A bulk donor with Rashba coupling

In effective atomic units, H = ½p² + 1.5(σ_xp_y − σ_yp_x) − 1/r, with Pauli matrices σ. Enclose E, the second level with J_z = L_z + σ_z/2 = 1/2 and even parity in z, in the 3D continuum.

Bounds are rounded outwards (lower ones down, upper ones up). Gaps and percentages come from the printed numbers.

Without the attraction, H₀ has the lowest band ½p² − √((1.5p_y)² + (1.5p_x)²). Its minimum is at |p| = 1.5, where the energy is E₀ = −1.5²/2 = −1.125.

Giving 0.125p² to the attraction puts its second level in this sector, n = 2, at −0.125/0.25. Then the band of H₀ − 0.125p² starts at −1.5²/1.5 = −1.5. Together, E ≥ −2.0000.

To prove E ≥ ε, show that H − ε has at most one negative eigenvalue. For a share t of the kinetic energy, write H − ε = [t(p² + λ²)/2 − 1/r] + W. The bracket is diagonal in the Sturmians, which are Coulomb functions with the common exponent λ and ⟨1/r⟩ = 1. Its entries are tλn − 1, with n = radial nodes + ℓ + 1, so only the first few are negative. If W ≥ 0, then W ≥ WP(PWP)⁻¹PW for any projector P (Aronszajn), and with P on a few Sturmians that leaves a finite matrix.

Now P takes all Sturmians with n ≤ N. The upper bound is Rayleigh–Ritz's in the same shells, with its own λ, and both are checked in interval arithmetic.
N | functions | λ | t | lower | upper | gap/binding | seconds, given λ
2 | 3 | 1.9 | 0.2 | −1.77 | −0.1 | 8.1 | 0.008
3 | 6 | 1.7 | 0.18 | −1.64 | −0.82 | 4.0 | 0.008
5 | 15 | 1.7 | 0.13 | −1.49 | −1.18 | 1.5 | 0.008
7 | 28 | 1.7 | 0.1 | −1.404 | −1.281 | 0.60 | 0.01
10 | 55 | 1.7 | 0.083 | −1.350 | −1.3214 | 0.14 | 0.01
14 | 105 | 1.7 | 0.077 | −1.3330 | −1.33037 | 0.013 | 0.02
20 | 210 | 1.7 | 0.077 | −1.331388 | −1.331341 | 2.3e-4 | 0.04
28 | 406 | 1.7 | 0.077 | −1.33136282 | −1.33136265 | 8.2e-7 | 0.2
The binding energy obeys 0.20636265 ≤ E₀ − E ≤ 0.20636282, and relative gaps use its lower end. The earlier lower bound falls short of the best upper one by 324% (shared kinetic energy).

Keeping only the lowest angular momenta, at N = 20 and the same λ, with t searched afresh:
max ℓ | its weight in ψ at N = 28 (uncertified) | lower | upper
0 | 0.2556 | −1.77 | −0.1
1 | 0.3315 | −1.61 | −1.04
2 | 0.1661 | −1.52 | −1.19
3 | 0.1147 | −1.46 | −1.272
4 | 0.0595 | −1.413 | −1.300

The best Ritz function's moments (uncertified) are ⟨1/r⟩ ≈ 0.389, ⟨r⟩ ≈ 3.37, ⟨σ_xp_y − σ_yp_x⟩ ≈ −1.52 and ⟨σ_z⟩ ≈ 0.0106.

Other levels, bounded the same way:
sector | level | lower | upper | level − E ≥ | ≤
J_z = 3/2, even in z | 1 | −1.57228 | −1.57226 | −0.24092 | −0.24089
J_z = 5/2, even in z | 1 | −1.44098 | −1.44094 | −0.10962 | −0.10957
J_z = 1/2, odd in z | 1 | −1.33137 | −1.33136 | −0.00001 | 0.00001
J_z = 1/2, even in z | 1 | −1.96528 | −1.96527 | −0.63392 | −0.63390

Varying a factor on the coupling:
factor | E₀ | binding at least | at most
0.3 | −0.10125 | 0.16399 | 0.16400
0.7 | −0.55125 | 0.19621 | 0.19622
1 | −1.125 | 0.20636 | 0.20637
1.4 | −2.205 | 0.21294 | 0.21299